Random springs in a harmonic diamond lattice: the zero-point energy

Atoms of mass 1 on the infinite diamond lattice have one displacement x each. A site has 4 neighbours. A bond costs ½K(x_i − x_j)², with K = 1. Independently, with probability 1/4, each bond has its stiffness multiplied by 1/4.
Bound the quantum ground-state energy per atom, e, with ħ = 1.

Bounds and ranges, including those in percent, are rounded outwards (lower ends down, upper ends up). Gaps and other percentages come from the printed bounds.

Let ξ = 1 or 1/4 be the factor on a bond's stiffness, so that ξ_k = ⟨ξᵏ⟩ = 13/16, 49/64, 193/256, 769/1024, 3073/4096. With D the force-constant matrix in mass-weighted coordinates, e = ½ tr √D per atom. This is 0.96175 to 0.96181 if every ξ = 1, and 0.48087 to 0.48091 if every ξ = 1/4. It is jointly concave in the ξ's and, as a trace norm, jointly convex in their square roots. By Jensen's inequality, the uniform crystal with ξ = 13/16 gives e ≤ 0.8670, and that with ξ = 49/64 = ⟨√ξ⟩² gives e ≥ 0.8415. The latter is also the energy of two pure domains, up to rounding.

At most μ₀ = 1 mode per atom can have ω > 0. The moments μ_k = tr Dᵏ per atom are sums over closed walks on the springs. Staying on one has the weight K(1/m_i + 1/m_j), and stepping to another at the same atom ±K/m. Using one bond j times brings a factor ξ_j:
μ₁ = 4ξ₁ = 13/4
μ₂ = 8ξ₂ + 12ξ₁² = 899/64
μ₃ = 16ξ₃ + 72ξ₁ξ₂ + 24ξ₁³ = 35699/512
μ₄ = 32ξ₄ + 192ξ₁ξ₃ + 108ξ₂² + 312ξ₁²ξ₂ + 24ξ₁⁴ = 3056455/8192
μ₅ = 64ξ₅ + 480ξ₁ξ₄ + 600ξ₂ξ₃ + 1080ξ₁²ξ₃ + 1200ξ₁ξ₂² + 720ξ₁³ξ₂ ≈ 2091.939

Now 2e sums ω over the modes, and μ_k sums ω²ᵏ. By Hölder's inequality, e ≤ ½√(μ₀μ₁) ≤ 0.9014 and e ≥ ½√(μ₁³/μ₂) ≥ 0.7816. Polynomials that are nonnegative for ω ≥ 0 and have no odd power beyond ω, summed over the modes, do better:
(ω − 1.5)²(ω − 2.5)²(ω² + 8ω + 19.75) = ω⁶ − 20.75ω⁴ + 238.1875ω² − 480ω + 277.734375 ≥ 0, so 960e ≤ 277.734375μ₀ + 238.1875μ₁ − 20.75μ₂ + μ₃, or e ≤ 0.8647.
ω(ω − 1.5)²(ω − 2.5)²(316ω³ + 2528ω² + 7201ω + 7680) = 316ω⁸ − 5597ω⁶ + 36387.25ω⁴ − 129135.9375ω² + 108000ω ≥ 0, so 216000e ≥ 129135.9375μ₁ − 36387.25μ₂ + 5597μ₃ − 316μ₄, or e ≥ 0.8375.

Such polynomials with n double roots need the moments up to μ_2n, and the best roots are Gauss nodes. The moments are exact, from an expansion in the fluctuations of ξ with the listed number of terms.
n | μ_2n/μ_(2n−1) | terms | e ≥ | e ≤ | gap/upper bound | seconds from n − 1 to n
2 | 5.35 | 115 | 0.8393 | 0.8626 | 2.7% | 0.003
3 | 5.79 | 923 | 0.8511 | 0.8587 | 0.89% | 0.008
4 | 6.06 | 7090 | 0.8545 | 0.8577 | 0.37% | 0.04
5 | 6.24 | 53686 | 0.85582 | 0.85734 | 0.18% | 0.3
6 | 6.38 | 402304 | 0.85636 | 0.85721 | 0.099% | 2
7 | 6.49 | 2990084 | 0.85664 | 0.85714 | 0.058% | 23
In all, 0.85664 ≤ e ≤ 0.85714.

The random mixture lies 1.78% to 1.86% above two pure domains. At other probabilities, with n = 6:
probability | μ₁ | μ₂ | e ≥ | e ≤ | excess over domains
0.1 | 3.7 | 17.5175 | 0.92045 | 0.92115 | 0.73% to 0.82%
0.5 | 2.5 | 8.9375 | 0.74141 | 0.74254 | 2.7% to 3.0%
0.75 | 1.75 | 4.671875 | 0.61579 | 0.61717 | 2.4% to 2.7%
0.9 | 1.3 | 2.5175 | 0.53546 | 0.53676 | 1.2% to 1.5%